H₂⁺ at a bond length of 1 in a spheroidal cavity, lowest σu state: finding a lower bound with a short, complete proof

An electron moves around two fixed nuclei on the z axis: A, of charge 1, at z = −0.5, and B, of charge 1, at z = 0.5. Its distances are a from A and b from B. A hard wall confines it to a + b ≤ 2. E is the lowest level with angular momentum 0 about the z axis that is odd in z. In atomic units, without the constant Coulomb energy between A and B,
  H = −∇²/2 + V, with V = −1/a − 1/b.
A large variational calculation gives a computed E, which guides the searches but is not used in the proofs. The task is to prove a lower bound without a basis set, and to find an upper bound.

Use the prolate spheroidal coordinates λ = a + b and μ = a − b, and let p = λ² − μ², so that 1 ≤ λ ≤ 2, −1 ≤ μ ≤ 1 and V = −4λ/p. The lowest state is unique and has no nodes beyond those that its symmetry forces, so it is χ times a function of λ and μ that is even in μ, where χ = z. As ∇²χ = 0, ∇²(χf) = χΔf, where Δf = ∇²f + 2∇χ·∇f/χ. Then
  |∇λ|² = 4(λ² − 1)/p, |∇μ|² = 4(1 − μ²)/p, ∇λ·∇μ = 0, Δλ = 16λ/p − 8/(λp), Δμ = 8/(μp) − 16μ/p.

The local energy of φ = χ exp(−S) is
  W = Hφ/φ = V + ΔS/2 − |∇S|²/2.
For any state ψ of this form, integration by parts gives ⟨ψ|H − W|ψ⟩ = ∫|∇ψ − ψ∇φ/φ|²/2 ≥ 0, so E ≥ inf W (Barta's inequality). Here S must be finite inside the region. It may have cusps, but no kink across a surface, which would add a delta function to W. To be checked by hand, the proof must be short, so allow at most 20 terms in the numerator of W minus a constant, as one fraction in λ and μ. Limits are for ε → 0⁺. Proved bounds are rounded outwards.

A beam search adds simple terms to S one at a time, within that limit, with constants sized from the variational calculation. At each step it keeps up to three forms of S, judged by their gap to the computed E and the length of the numerator, and in all it tries about 35. The steps below retrace the winning form, and show in hindsight that all but the last fall short of the final bound. Each new term is compared with others that are picked afterwards, from those that do clearly worse, or from the best few of those that are too long for the search.

Start with S = αλ + β ln(2 − λ), for which
  W = −4α/(λp) + 4(2α − 1)λ/p + 4β/(λp(2 − λ)) − 8βλ/(p(2 − λ)) − 2β(λ² − 1)/(p(2 − λ)²) − 2(α − β/(2 − λ))²(λ² − 1)/p.
A search over simple configurations finds a few that bound inf W from above.
  At λ = 1.8, μ = 1 (on the axis, 0.40 from B), W is W₁ = −2α² + 20αβ − 50β² + 685α/126 − 9725β/126 − 45/14.
  At λ = 1.2, μ = 0 (in the midplane), W is W₂ = −11α²/18 + 55αβ/36 − 275β²/288 + 235α/54 − 5525β/864 − 10/3.
So inf W ≤ W₁/10 + 9W₂/10 = −3α²/4 + 27αβ/8 − 375β²/64 + 281α/63 − 54325β/4032 − 93/28, which is concave. Whatever the coefficients, that is at most 4.8.

Some candidates for a term γf, with all the coefficients optimized (computed):
  f | terms in the numerator | best γ | inf W
  λ/(0.5 + λ) | 17 | 0.56 | 4.17
  μ²/(1 + μ²) | 33 | 0.54 | 5.64
  ln(1 + μ²) | 21 | 0.45 | 5.93
  μ² | 12 | 0.32 | 6.23
The winning form has f = μ², for which Δf = 8(3 − 5μ²)/p, so that S = αλ + β ln(2 − λ) + γμ² and
  W = −4α/(λp) + 4γ(1 − μ²)/p + 8γ/p + 4(2α − 1)λ/p − 16γμ²/p − 8γ²μ²(1 − μ²)/p + 4β/(λp(2 − λ)) − 8βλ/(p(2 − λ)) − 2β(λ² − 1)/(p(2 − λ)²) − 2(α − β/(2 − λ))²(λ² − 1)/p.
A search over simple configurations finds a few that bound inf W from above.
  At λ = 2 − ε, μ = 1 (at the wall, on the axis, 0.50 from B), ε²W tends to C₁ = −2β² − 2β, which must not be negative.
  At λ = 1.4, μ = 0.5 (0.45 from B), W is W₁ = −64α²/57 + 640αβ/171 − 1600β²/513 − 50γ²/57 + 5840α/1197 − 40400β/3591 + 700γ/171 − 560/171.
  At λ = 1.4, μ = 1 (on the axis, 0.20 from B), W is W₂ = −2α² + 20αβ/3 − 50β²/9 + 365α/42 − 2525β/126 − 25γ/3 − 35/6.
  At λ = 1, μ = 0 (between A and B, in the midplane), W is W₃ = 4α − 4β + 12γ − 4.
So inf W ≤ 3W₁/5 + 17W₂/50 + 3W₃/50 + 9C₁/5 = −643α²/475 + 1286αβ/285 − 6293β²/855 − 10γ²/19 + 244271α/39900 − 2083223β/119700 + 977γ/2850 − 23873/5700, which is concave. Whatever the coefficients, that is at most 6.39.

Some candidates for a term δf, with all the coefficients optimized (computed):
  f | terms in the numerator | best δ | inf W
  λ³ | 16 | 0.041 | 6.61
  ln(1 + λ + μ) + ln(1 + λ − μ) | 33 | −0.20 | 6.35
  ln(λ) | 13 | −0.38 | 6.44
  μ²/(0.5 + λ) | 25 | 0.21 | 6.27
Another candidate within the limit, λ⁴, does better at this step. But the winning form has f = λ³, for which Δf = 24(3λ³ − 2λ)/p, so that S = αλ + β ln(2 − λ) + γμ² + δλ³ and
  W = −4α/(λp) + 4γ(1 − μ²)/p + 8γ/p + 4(2α − 3δ − 1)λ/p + 12δλ(λ² − 1)/p − 16γμ²/p − 8γ²μ²(1 − μ²)/p + 24δλ³/p + 4β/(λp(2 − λ)) − 8βλ/(p(2 − λ)) − 2β(λ² − 1)/(p(2 − λ)²) − 2(α + 3δλ² − β/(2 − λ))²(λ² − 1)/p.
A search over simple configurations finds a few that bound inf W from above.
  At λ = 2 − ε, μ = 1 (at the wall, on the axis, 0.50 from B), ε²W tends to C₁ = −2β² − 2β, which must not be negative.
  At λ = 1, μ = 0.75 (between A and B, 0.13 from B), W is W₁ = −9γ²/2 + 64α/7 − 64β/7 + 12γ/7 + 192δ/7 − 64/7.
  At λ = 1.6, μ = 0.5 (0.55 from B), W is W₂ = −104α²/77 + 520αβ/77 − 39936αδ/1925 − 650β²/77 + 19968βδ/385 − 50γ²/77 − 3833856δ²/48125 + 1030α/231 − 4525β/231 + 100γ/33 + 18176δ/385 − 640/231.
  At λ = 1.4, μ = 2/3 (0.37 from B), W is W₃ = −432α²/341 + 1440αβ/341 − 127008αδ/8525 − 1200β²/341 + 42336βδ/1705 − 4000γ²/3069 − 9335088δ²/213125 + 13140α/2387 − 30300β/2387 + 700γ/341 + 73332δ/1705 − 1260/341.
  At λ = 1.6, μ = 1 (on the axis, 0.30 from B), W is W₄ = −2α² + 10αβ − 768αδ/25 − 25β²/2 + 384βδ/5 − 73728δ²/625 + 515α/78 − 4525β/156 − 200γ/39 + 4544δ/65 − 160/39.
So inf W ≤ 6W₁/25 + W₂/5 + 21W₃/50 + 7W₄/50 + 8C₁/9 = −5871α²/5425 + 53997αβ/11935 − 21941424αδ/1491875 − 575237β²/85932 + 9414864βδ/298375 − 314597γ²/179025 − 1896337224δ²/37296875 + 2802739α/443300 − 965304859β/55855800 + 901226γ/775775 + 170190294δ/3878875 − 3781642/775775, which is concave. Whatever the coefficients, that is at most 6.66.

Some candidates for a term ηf, with all the coefficients optimized (computed):
  f | terms in the numerator | best η | inf W
  ln(1 + μ²) | 36 | −0.053 | 6.649
  1/λ | 19 | −0.13 | 6.712
The winning form has f = 1/λ, for which Δf = −8/(λp), so that S = αλ + β ln(2 − λ) + γμ² + δλ³ + η/λ.
The optimum has α ≈ 0.416, β ≈ −1.00, γ ≈ 0.339, δ ≈ 0.0589 and η ≈ −0.134. To leave room to round the coefficients, aim for E ≥ 6.7. No short proof of that is found, nor of E ≥ 6.69, so settle for E ≥ 6.67.

Round the coefficients to fractions one at a time, optimizing the rest again. Repeat with larger denominators, and keep the shortest proof found. With S = 0.42λ − 0.99 ln(2 − λ) + 0.34μ² + 0.06λ³ − 0.14/λ,
  p(V − 6.67) = −4λ − 6.67λ² + 6.67μ²
  pΔS/2 = −1.12/λ + 1.92λ + 2.16λ³ − 3.96/(λ(2 − λ)) + 7.92λ/(2 − λ) − 1.98/(2 − λ)² + 1.98λ²/(2 − λ)² + 4.08 − 6.8μ²
  p|∇S|²/2 = 2(0.14/λ² + 0.42 + 0.18λ² + 0.99/(2 − λ))²(λ² − 1) + 0.9248μ²(1 − μ²)
The variables separate, as p(W − 6.67) = F + G with
  F = −1.12/λ − 2.08λ − 6.67λ² + 2.16λ³ − 3.96/(λ(2 − λ)) + 7.92λ/(2 − λ) − 1.98/(2 − λ)² + 1.98λ²/(2 − λ)² − 2(0.14/λ² + 0.42 + 0.18λ² + 0.99/(2 − λ))²(λ² − 1)
  G = 4.08 − 1.0548μ² + 0.9248μ⁴
Numerically, F is lowest near λ = 1.42, at −3.757, and G near μ = 0.76, at 3.779. As p > 0, it is enough to prove F ≥ −3.77 and G ≥ 3.77.
Clearing the denominators of F,
  N = 5000λ⁴(2 − λ)²(3.77 + F) = 784 − 784λ + 9660λ² − 68692λ³ + 133937λ⁴ − 53312λ⁵ − 123887λ⁶ + 173976λ⁷ − 89186λ⁸ + 19116λ⁹ − 2484λ¹⁰ + 1296λ¹¹ − 324λ¹²
Put λ = 1 + v, with 0 ≤ v ≤ 1. Then
  N = 100 + 242v − 1639v² + 1164v³ + 9488v⁴ − 12762v⁵ − 19783v⁶ + 21656v⁷ + 24538v⁸ − 5724v⁹ − 9612v¹⁰ − 2592v¹¹ − 324v¹²
Rounding each coefficient down gives N ≥ 2Q, where
  Q = 50 + 121v − 820v² + 580v³ + 4740v⁴ − 6400v⁵ − 9900v⁶ + 10800v⁷ + 12250v⁸ − 2865v⁹ − 4810v¹⁰ − 1300v¹¹ − 162v¹²
    Its terms come closest to cancelling near v = 0.61, so try simple squares, including some that are small there, and choose among them by linear programming:
    = 100v⁴(1 − v)(2 − 5v²)²(5 + 3v) + 1462v⁹(1 − v³) + 2(1 − v)⁵(25 + 184v + 260v² + 450v⁴ + 1150v⁵ + 750v⁶ + 350v⁷ + 200v⁸) + 3v + 70v⁴ + 10v⁵ + 68v⁶ + 120v⁷ + 350v⁸ + 73v⁹ + 490v¹⁰ + 700v¹¹ + 400v¹³
Clearing the denominators of G,
  M = 2500(G − 3.77) = 775 − 2637μ² + 2312μ⁴
Using the symmetry, take 0 ≤ μ ≤ 1. Then rounding each coefficient down gives M ≥ 5R, where
  R = 155 − 528μ² + 462μ⁴
    Its terms come closest to cancelling near μ² = 0.58, so try simple squares, including some that are small there, and choose among them by linear programming:
    = 66(4 − 7μ²)²/7 + 29/7
In the final forms, every term is a product of squares and of factors that are nonnegative in the allowed ranges, so W ≥ 6.67 everywhere, and E ≥ 6.67.

For an upper bound, try ψ = χP, with P equal to (2 − λ) times a polynomial. With the parameters optimized (computed), a constant polynomial gives 7.920. Add up to three more terms, one at a time, for as long as each closes at least 5% of the gap to the computed E and leaves the working short.
For the first of them, seven candidates are tried. The best, and a few of those that do clearly worse, would give:
  λ²μ²: 7.146
  λ³: 7.024
  λ: 6.944
  μ²: 7.740
  λμ²: 7.342
Keep λ.
The other six are tried for the next term, and are listed in the same way:
  λ²: 6.941
  λμ²: 6.825
  μ²: 6.795
  λ³: 6.941
  μ⁴: 6.817
Keep μ².
The other five are tried for the next term, and are listed in the same way:
  λ²: 6.791
  λ²μ²: 6.780
  μ⁴: 6.795
Keep λ²μ².

Take S = 0 and P = (2 − λ)(74 − 28λ − 16μ² + 3λ²μ²). By the variational principle E ≤ ⟨WP² + |∇P|²/2⟩/⟨P²⟩, where ⟨X⟩ is the mean of X with weight |χ|². Here
  W = V + ΔS/2 − |∇S|²/2 = −4λ/p
  P² = 21904 − 38480λ + 25188λ² − 9472μ² − 7280λ³ + 13056λμ² + 784λ⁴ − 4176λ²μ² + 1024μ⁴ − 1552λ³μ² − 1024λμ⁴ + 1116λ⁴μ² − 128λ²μ⁴ − 168λ⁵μ² + 384λ³μ⁴ − 60λ⁴μ⁴ − 36λ⁵μ⁴ + 9λ⁶μ⁴
  |∇P|²/2 = (−8(4225 − 2064μ² + 1088μ⁴) + 32λ(910 − 173μ² + 232μ⁴) + 8λ²(3441 − 2089μ² + 228μ⁴) − 16λ³(1820 − 152μ² + 117μ⁴) + 2λ⁴(3136 + 3444μ² + 15μ⁴) − 144λ⁵(16μ² + μ⁴) + 18λ⁶(4μ² + 5μ⁴))/p
The volume element times |χ|² is proportional to λ²μ²(λ² − μ²), with μ from 0 to 1 and λ from 1 to 2. Every integrand is then a polynomial.
With the exact means, ⟨P²⟩ ≈ 113.98 and ⟨WP² + |∇P|²/2⟩ ≈ 772.82, which proves E ≤ 6.781.

Together, 6.67 ≤ E ≤ 6.781, a window of 0.111.